Casimir bounds for Fe₄Cr as a trigonal bipyramid without equatorial bonds

Sites 1, 2, 3, 5 are Fe³⁺ (s = 5/2); site 4 is Cr³⁺ (s = 3/2). H = Σ J Sᵢ·Sⱼ over 6 bonds (model values, cm⁻¹):
J = 30 on 1–5, 2–5, 3–5
J = −4 on 1–4, 2–4, 3–4
Bound E₀, the lowest of its 5184 energies, by splitting H into solvable pieces.

Bounds are rounded outwards (lower ones down, upper ones up). Gaps, the slack and its shares come from the printed numbers.

If H is a sum of pieces, E₀ is at least the sum of their lowest eigenvalues. S(A) sums the spins on the sites A, so S(A)² = Σ s(s+1) + 2Σ Sᵢ·Sⱼ. Two such spins of sizes a and b, coupled to c (written a ⊗ b → c), have S(A)·S(B) = [c(c+1) − a(a+1) − b(b+1)]/2. Images are under the 6 symmetries generated by (2 3) and (1 2).

Minimizing each bond, E₀ ≥ −3×4×(3/2)×(5/2) − 3×30×(5/2)×(5/2 + 1) = −832.5. That would need S₅·S(1,2,3) = −3×8.75 = −26.25, below its minimum −21.25.

A star is a site with some of its neighbours. A linear program shares the couplings among stars:
  30 S₅·S(1,2,3) ≥ −30×(5/2)×(15/2 + 1) = −637.5
  −4 S₁·S₄ ≥ −4×(5/2)×(3/2) = −15; likewise S₂·S₄ and S₃·S₄
So E₀ ≥ −637.5 − 3×15 = −682.5. Bicliques such as S(4,5)·S(1,2,3) gain nothing.

Any state's mean energy bounds E₀ from above. A collinear state with 5 down satisfies every bond and gives −3×187.5 − 3×15 = −607.5. In a coupled state Sᵢ acts as gᵢS(A) (projection theorem), with g = 1 at first. Joining A to B adds the energy K times the product S(A)·S(B), where K = Σ J gᵢgⱼ over the bonds between them:
  Align S(1,2,3) to 15/2: g = 1/3.
  S(1,2,3) with S₅, 15/2 ⊗ 5/2 → 5: product (30 − 63.75 − 8.75)/2 = −21.25, K = 3×30×(1/3) = 30, energy −637.5; g scales by (63.75 − 21.25)/30 = 17/12 and −5/12.
  S(1,2,3,5) with S₄, 5 ⊗ 3/2 → 13/2: product (48.75 − 30 − 3.75)/2 = 7.5, K = −3×4×(17/36) = −17/3, energy −42.5.
So E₀ ≤ −637.5 − 42.5 = −680, with S = 13/2.

method | certified E₀ | relative gap to −680.416
6 bonds | ≥ −832.50 | 22%
+ 11 stars | ≥ −682.50 | 0.31%
+ 4 bicliques | ≥ −682.50 | 0.31%
+ mixtures of S(A)², S(B)², S(A)·S(B) (<0.1 s) | ≥ −682.50 | 0.31%
SDP, ⟨O†O⟩ ≥ 0 for O linear in the spins (4 moments, <0.1 s) | ≥ −856.24 | 26%
SDP, O quadratic (20 moments, <0.1 s) | ≥ −680.422 | <0.001%
collinear | ≤ −607.50 | 11%
coupled | ≤ −680.00 | 0.061%
diagonalization (blocks ≤ 90, <0.1 s) | −680.417 to −680.416 | 0

Uncertified ⟨Sᵢ·Sⱼ⟩, averaged over images, in the ground state (coupled state in brackets): 3.61 (3.54) on 1–4, −7.08 (−7.08) on 1–5. The last split's slack, −680.416 + 682.5 = 2.084, divides among its pieces by how far their means in that state (from unrounded correlations) exceed their minima:
piece | mean | minimum | share with images
−4 S₁·S₄ | −14.422 | −15 | 83%
30 S₅·S(1,2,3) | −637.15 | −637.5 | 17%

Diagonalization finds S = 13/2 for the ground state. It puts other total spins, led by 11/2, above −643.66, so at least 36.756 cm⁻¹ higher.